Proving Temple's hypothesis for ¹Σ⁺, ³Σ⁺ and ³Π in BLi⁶⁺ at R = 0.8 bohr

Two electrons move in the continuum around fixed nuclei: B and Li are a distance R apart, where R = 0.8. In atomic units Ĥ = h₁ + h₂ + 1/r₁₂, with h = −∇²/2 − 5/r_B − 3/r_Li. Energies omit the nuclear repulsion, 15/0.8 = 18.75. The point group is C∞v, of whose rotations about the z axis only multiples of 45° are used to sort the states. In each of the sectors ¹Σ⁺ (totally symmetric), ³Σ⁺ and ³Π (transforming like x), the levels are E₀ ≤ E₁ ≤ …, with each multiplet counted once. How much repulsion must a bound on E₁ keep for Temple's inequality to bound E₀?

Bounds are rounded outwards (lower ones and ρ down, upper ones up). Gaps and widths come from the printed numbers, and the gaps are rounded up.

For a normalized ψ of K symmetrized correlated Gaussians, λ = ⟨Ĥ⟩ is an upper bound and r = (Ĥ − λ)ψ is the residual. If λ < ρ ≤ E₁, then (Ĥ − E₀)(Ĥ − ρ) ≥ 0, which gives Temple's E₀ ≥ λ − ‖r‖²/(ρ − λ). Even with half its kinetic energy, h is certified to stay above −30. So with T the electrons' kinetic energy and any s > 0, Ĥ + c ≥ (T + s)/2 for c = 60 + s/2. Dividing the product by Ĥ + c discounts the residual's short wavelengths, and gives the weighted bound E₀ ≥ λ − μ(ρ + c)/(ρ − λ) for a certified μ ≥ 2⟨r|(T + s)⁻¹|r⟩. Both norms are rounded up far enough to cover the rounding of λ.

The states of h below −1.53 are counted by the eigenvalues above 1 of its Birman–Schwinger kernel. Expanding that in 1300 Sturmians, with a bound on the rest, shows that eigenvalue number 31 is at most 0.966, so there are only 30: 10×σ + 6×π + 3×δ + φ. Gaussian orbitals |i⟩ approximate those, and 3×σ + 2×π more, marked °, allow for correlation. Bounds on their residuals prove h ≥ Σ eᵢ|i⟩⟨i| − 1.53(1 − P), where P projects on all 37. These are the main ones used below, with their radius about the centre of charge, their mean inverse distance from each kind of centre (which shows where they sit) and their e:

orbital | √⟨r²⟩ | ⟨1/r_B⟩ | ⟨1/r_Li⟩ | e
1σ | 0.438 | 4.88 | 1.37 | −16.376
2σ | 0.661 | 1.62 | 3.25 | −9.943
1π | 0.893 | 1.43 | 1.17 | −6.193
3σ | 1.21 | 1.37 | 0.81 | −5.316
4σ | 1.2 | 1.19 | 1.26 | −4.174
5σ | 1.6 | 0.80 | 1.05 | −3.861
2π | 1.4 | 0.91 | 0.94 | −3.662
3π | 2.0 | 0.71 | 0.63 | −3.001
6σ | 2.4 | 0.67 | 0.48 | −2.667
4π | 2.3 | 0.52 | 0.53 | −2.047
5π | 2.8 | 0.50 | 0.51 | −2.034
10σ | 4.0 | 0.40 | 0.32 | −1.604
11σ° | 1.3 | 2.33 | 2.50 | −0.822
7π° | 1.4 | 1.50 | 1.67 | −0.449
12σ° | 1.4 | 1.83 | 2.56 | −0.326
8π° | 1.5 | 2.09 | 1.11 | −0.042
13σ° | 1.4 | 4.06 | 1.11 | 0.620

Without repulsion a configuration has its bare energy, the sum of its e. A state with an electron outside P is only known to lie above −16.376 − 1.53 = −17.906, a ceiling on every bound from these orbitals. Bazley's projection restores part of the repulsion: by Cauchy–Schwarz, 1/r₁₂ is at least the operator that is (Q r₁₂ Q)⁻¹ on a set Q of configurations and 0 elsewhere, so that replacement lowers every level. A bound is set either by an eigenvalue of the matrix inside Q or by something left outside. Q starts from the lowest two configurations. Each later step adds the lowest one outside if that holds the bound down, and otherwise the one that gains most at that step. The first few give a certificate: with their bare energies D on a diagonal and a rounded matrix M ≥ Q r₁₂ Q, completing squares in D + M⁻¹ − x leaves as many negative ones as there are eigenvalues below x. That is done with the exact M⁻¹ and shown rounded, without terms under 0.0005, and rounding M and x can leave it a little below the table's row for the same configurations. The conclusions use each table's last row, and not these short certificates. Each table also shows how far below λ the two bounds on E₀ fall with that ρ, rounded up.

¹Σ⁺ has 13·14/2 (σ⊗σ) + 8·9/2 (π⊗π) + 3·4/2 (δ⊗δ) + 1·2/2 (φ⊗φ) = 134 configurations. With K = 256 (46 s), λ = −29.8826669, ‖r‖² = 2.36, s = 10, c = 65 and μ = 2.22×10⁻⁶.

added to Q | its bare energy | ρ set by | ρ | ρ − λ | Temple gap | weighted gap
nothing |  | 1σ 2σ | −26.319 | 3.5636669 | 0.663 | 0.0000241
(1σ)² | −16.376 − 16.376 = −32.752 | 1σ 2σ | −26.319 | 3.5636669 | 0.663 | 0.0000241
1σ 2σ | −16.376 − 9.943 = −26.319 | Q's matrix | −25.007 | 4.8756669 | 0.485 | 0.0000183
1σ 4σ | −16.376 − 4.174 = −20.550 | Q's matrix | −24.981 | 4.9016669 | 0.482 | 0.0000182
1σ 5σ | −16.376 − 3.861 = −20.237 | Q's matrix | −24.959 | 4.9236669 | 0.480 | 0.0000181
1σ 12σ° | −16.376 − 0.326 = −16.702 | Q's matrix | −24.933 | 4.9496669 | 0.477 | 0.0000180
1σ 11σ° | −16.376 − 0.822 = −17.198 | Q's matrix | −24.911 | 4.9716669 | 0.475 | 0.0000180
all 134 |  | Q's matrix | −24.775 | 5.1076669 | 0.463 | 0.0000175

Dropping the repulsion already gives ρ > λ. For the first three, with x = −24.983:

rows of M | rows of M⁻¹, to four decimals | diagonal of D + M⁻¹ − x
0.453  −0.110  −0.018 | 2.2900  0.3276  0.0746 | −5.4790
−0.110  0.800  −0.136 | 0.3276  1.3225  0.1617 | −0.0135
−0.018  −0.136  1.149 | 0.0746  0.1617  0.8906 | 5.3236

The quadratic form is about −5.479(v₁ − 0.060v₂ − 0.014v₃)² + 5.325(v₃ + 0.031v₂)² + 0.0009v₂². Outside Q nothing is below 1σ 3σ at −21.692, so E₁ ≥ −24.983, against the table's −24.981.

³Σ⁺ has 13·12/2 (σ⊗σ) + 8·7/2 (π⊗π) + 3·2/2 (δ⊗δ) = 109 configurations. With K = 256 (39 s), λ = −25.0701669, ‖r‖² = 2.11, s = 20, c = 70 and μ = 5.46×10⁻⁶.

added to Q | its bare energy | ρ set by | ρ | ρ − λ | Temple gap | weighted gap
nothing |  | 1σ 3σ | −21.692 | 3.3781669 | 0.625 | 0.0000781
1σ 2σ | −16.376 − 9.943 = −26.319 | 1σ 3σ | −21.692 | 3.3781669 | 0.625 | 0.0000781
1σ 3σ | −16.376 − 5.316 = −21.692 | Q's matrix | −20.782 | 4.2881669 | 0.493 | 0.0000627
1σ 6σ | −16.376 − 2.667 = −19.043 | Q's matrix | −20.754 | 4.3161669 | 0.489 | 0.0000623
1σ 13σ° | −16.376 + 0.620 = −15.756 | Q's matrix | −20.733 | 4.3371669 | 0.487 | 0.0000621
1σ 10σ | −16.376 − 1.604 = −17.980 | Q's matrix | −20.713 | 4.3571669 | 0.485 | 0.0000618
1π 8π° | −6.193 − 0.042 = −6.235 | Q's matrix | −20.708 | 4.3621669 | 0.484 | 0.0000617
all 109 |  | Q's matrix | −20.677 | 4.3931669 | 0.481 | 0.0000614

Dropping the repulsion already gives ρ > λ. For the first three, with x = −20.756:

rows of M | rows of M⁻¹, to four decimals | diagonal of D + M⁻¹ − x
0.896  −0.045  −0.016 | 1.1188  0.0497  0.0150 | −4.4442
−0.045  1.102  −0.296 | 0.0497  0.9441  0.1289 | 0.0081
−0.016  −0.296  2.174 | 0.0150  0.1289  0.4776 | 2.1906

The quadratic form is about −4.444(v₁ − 0.011v₂ − 0.003v₃)² + 2.191(v₃ + 0.059v₂)² + 0.0010v₂². Outside Q nothing is below 1σ 4σ at −20.550, so E₁ ≥ −20.756, against the table's −20.754.

³Π has 13·8 (σ⊗π) + 8·3 (π⊗δ) + 3·1 (δ⊗φ) = 131 configurations. With K = 256 (58 s), λ = −21.349568, ‖r‖² = 3.20, s = 20, c = 70 and μ = 3.21×10⁻⁵. This ψ also reaches ³Φ, which Bazley's bound puts above −17.906.

added to Q | its bare energy | ρ set by | ρ | ρ − λ | Temple gap | weighted gap
nothing |  | 1σ 2π | −20.038 | 1.311568 | 2.44 | 0.001223
1σ 1π | −16.376 − 6.193 = −22.569 | 1σ 2π | −20.038 | 1.311568 | 2.44 | 0.001223
1σ 2π | −16.376 − 3.662 = −20.038 | 1σ 3π | −19.377 | 1.972568 | 1.63 | 0.000824
1σ 3π | −16.376 − 3.001 = −19.377 | Q's matrix | −19.300 | 2.049568 | 1.57 | 0.000795
1σ 5π | −16.376 − 2.034 = −18.410 | Q's matrix | −19.276 | 2.073568 | 1.55 | 0.000786
1σ 7π° | −16.376 − 0.449 = −16.825 | Q's matrix | −19.251 | 2.098568 | 1.53 | 0.000777
1σ 8π° | −16.376 − 0.042 = −16.418 | Q's matrix | −19.247 | 2.102568 | 1.53 | 0.000775
all 131 |  | Q's matrix | −19.232 | 2.117568 | 1.52 | 0.000770

Dropping the repulsion already gives ρ > λ. For the first three, with x = −19.301:

rows of M | rows of M⁻¹, to four decimals | diagonal of D + M⁻¹ − x
0.938  −0.115  −0.233 | 1.1097  0.0849  0.1336 | −2.1583
−0.115  1.375  0.081 | 0.0849  0.7356  −0.0211 | −0.0014
−0.233  0.081  1.884 | 0.1336  −0.0211  0.5482 | 0.4722

The quadratic form is about −2.158(v₁ − 0.039v₂ − 0.062v₃)² + 0.480(v₃ − 0.033v₂)² + 0.0014v₂². Outside Q nothing is below 1σ 4π at −18.423, so E₁ ≥ −19.301, against the table's −19.300.

Below, E₀ is enclosed by λ and the smallest gap. Separate Ritz calculations bound E₁ from above. The width of E₀'s enclosure is given relative to the ionization energy (the ion's ground energy, from a separate trial function, less this level's upper bound: −16.374 + 29.882 = 13.508 for ¹Σ⁺, −16.374 + 25.070 = 8.696 for ³Σ⁺, −16.374 + 21.349 = 4.975 for ³Π).

sector | leading configurations of E₀ → E₁ (uncertified) | E₀ | width | E₁ | E₁ − E₀
¹Σ⁺ | (1σ)² (98%) → 1σ 2σ (98%) | [−29.8826844, −29.8826669] | 0.00013% | [−24.775, −24.672] | [5.107, 5.211]
³Σ⁺ | 1σ 2σ (over 99%) → 1σ 3σ (98%) | [−25.0702283, −25.0701669] | 0.00071% | [−20.677, −20.655] | [4.393, 4.416]
³Π | 1σ 1π (98%) → 1σ 2π (97%) | [−21.350338, −21.349568] | 0.015% | [−19.232, −19.196] | [2.117, 2.155]

The second Ritz value of ψ's Gaussians, −20.635 in ³Σ⁺ and −19.172 in ³Π, is above E₁ and would be a false ρ. The lowest triplet is ³Σ⁺, as the same methods give ³Π ≥ −21.350338, ³Δ ≥ −18.941 and at least −17.906 in every other sector.